A particle in a decomino

· A B C D
E F G H ·
I · J · ·

A to J are unit squares. Bound the lowest eigenvalue λ of the continuum −∇² in the lettered region, with ψ = 0 on its walls. Where is the coarse lower bound's slack?

Bounds are rounded outwards (lower ones down, upper ones up). Gaps come from the printed bounds.

Enlarging the region lowers λ, so the enclosing 5×3 box gives λ ≥ π²(1/25 + 1/9) ≥ 1.491. Rounding it into a disc of the same area 10 also lowers it (Faber–Krahn), so λ ≥ 2.4048²π/10 ≥ 1.816. Along a wall-to-wall chord of length ℓ, the kinetic energy is at least π²/ℓ² per unit probability. Summed over the axis-parallel chords through a point, 1/ℓ² is 1/16 + 1/9 = 25/144 in B and G; 1/16 + 1/4 = 5/16 in A, C, E, F and H; 1/16 + 1 = 17/16 in D; 1/9 + 1 = 10/9 in J; 1/4 + 1 = 5/4 in I. So λ ≥ 25π²/144 ≥ 1.713.

The inscribed 3×2 rectangle ABCFGH gives λ ≤ 13π²/36 ≤ 3.565. A better trial state mixes the normalized ground states of four rectangles, each extended by zero: u₁ on ABCFGH (3×2, level 3.565), u₂ on ABCD (4×1, level 10.49), u₃ on EFGH (4×1, level 10.49) and u₄ on BGJ (1×3, level 10.97). Where they overlap, (∫uᵢuⱼ, ∫∇uᵢ·∇uⱼ) is (0.534, 1.65) for u₁u₂ and u₁u₃; (0.580, 1.28) for u₁u₄; (0.207, 0.356) for u₂u₄; (0.415, 0.712) for u₃u₄. These are rounded to the safe side, and ψ = 20u₁ + u₂ + u₃ + 2u₄ has ∫ψ² ≥ 497.608 and ∫|∇ψ|² ≤ 1729.532, so λ ≤ 3.476.

Hersch's method gives each shared edge its own number p, and adds p∫ψ² over that edge to the energy on one side and −p∫ψ² on the other, which changes nothing in total. Each square then separates into intervals with these Robin coefficients at their ends (∞ at walls), and λ is at least the lowest square's level. The table gives each interval's two coefficients and its ground state, with rounded constants and coordinates measured within the square, and adds up the exact levels, each rounded down.

square | x ends: ground state | y ends: ground state | level ≥
A | (∞, −0.5): sin(1.17x) | (−0.4, ∞): sin(1.26(1−y)) | 1.358 + 1.598 = 2.956
B | (0.5, 0.5): cos(0.960x − 0.48) | (−0.2, ∞): sin(1.43(1−y)) | 0.921 + 2.050 = 2.971
C | (−0.5, 2.6): sin(0.681(1−x) + 0.26) | (0, ∞): cos(πy/2) | 0.464 + 2.467 = 2.931
D | (−2.6, ∞): sinh(2.57(1−x)) | (∞, ∞): sin(πy) | −6.604 + 9.869 = 3.265
E | (∞, −1.7): sinh(1.55x) | (2.6, ∞): sin(2.40(1−y)) | −2.418 + 5.744 = 3.326
F | (1.7, −0.7): sinh(0.378x + 0.23) | (∞, 0.4): sin(1.79y) | −0.143 + 3.206 = 3.063
G | (0.7, 0.8): cos(1.15x − 0.55) | (2.6, 0.2): sin(1.27y + 0.45) | 1.328 + 1.617 = 2.945
H | (−0.8, ∞): sin(0.759(1−x)) | (∞, 0): sin(πy/2) | 0.576 + 2.467 = 3.043
I | (∞, ∞): sin(πx) | (∞, −2.6): sinh(2.57y) | 9.869 − 6.604 = 3.265
J | (∞, ∞): sin(πx) | (∞, −2.6): sinh(2.57y) | 9.869 − 6.604 = 3.265

Hence λ ≥ 2.931, set by C. Subdividing tightens this. Each row below uses the optimal p on its grid for the lower bound, and Rayleigh–Ritz with piecewise biquadratic functions for the upper one. Graded parts grow as 1:3:5:… from both ends.

parts per side | numbers p | functions | lower | upper | gap/upper | time
1 | 11 | 23 | 2.987 | 3.224 | 7.4% | 8 ms
2 equal | 62 | 125 | 3.047 | 3.188 | 4.4% | 20 ms
4 equal | 284 | 569 | 3.106 | 3.175 | 2.2% | 50 ms
8 equal | 1208 | 2417 | 3.138 | 3.170 | 1.0% | 0.2 s
8 graded | 1208 | 2417 | 3.152 | 3.167 | 0.47% | 0.2 s
16 graded | 4976 | 9953 | 3.1620 | 3.1662 | 0.13% | 0.8 s

The certificate's 2.931 closes 83% of the gap between Faber–Krahn's 1.816 and the upper bound 3.1662.

With undivided squares, the best p makes all 10 levels equal, and their Lagrange multipliers act as probabilities. On the best trial state the 10 inequalities have a total slack of 3.1662 − 2.987 ≈ 0.18. The shares, uncertified, are:

square | multiplier | trial probability | slack
G | 34.7% | 34.2% | 48.0%
B | 22.7% | 25.5% | 0.6%
F | 12.2% | 11.2% | 18.4%
H | 9.6% | 9.6% | 6.3%
C | 9.7% | 9.5% | 12.7%
A | 8.4% | 8.5% | 2.7%
J | 1.6% | 1.0% | 4.6%
E | 0.7% | 0.3% | 5.0%
D | 0.3% | 0.2% | 1.5%
I | 0.1% | <0.1% | 0.2%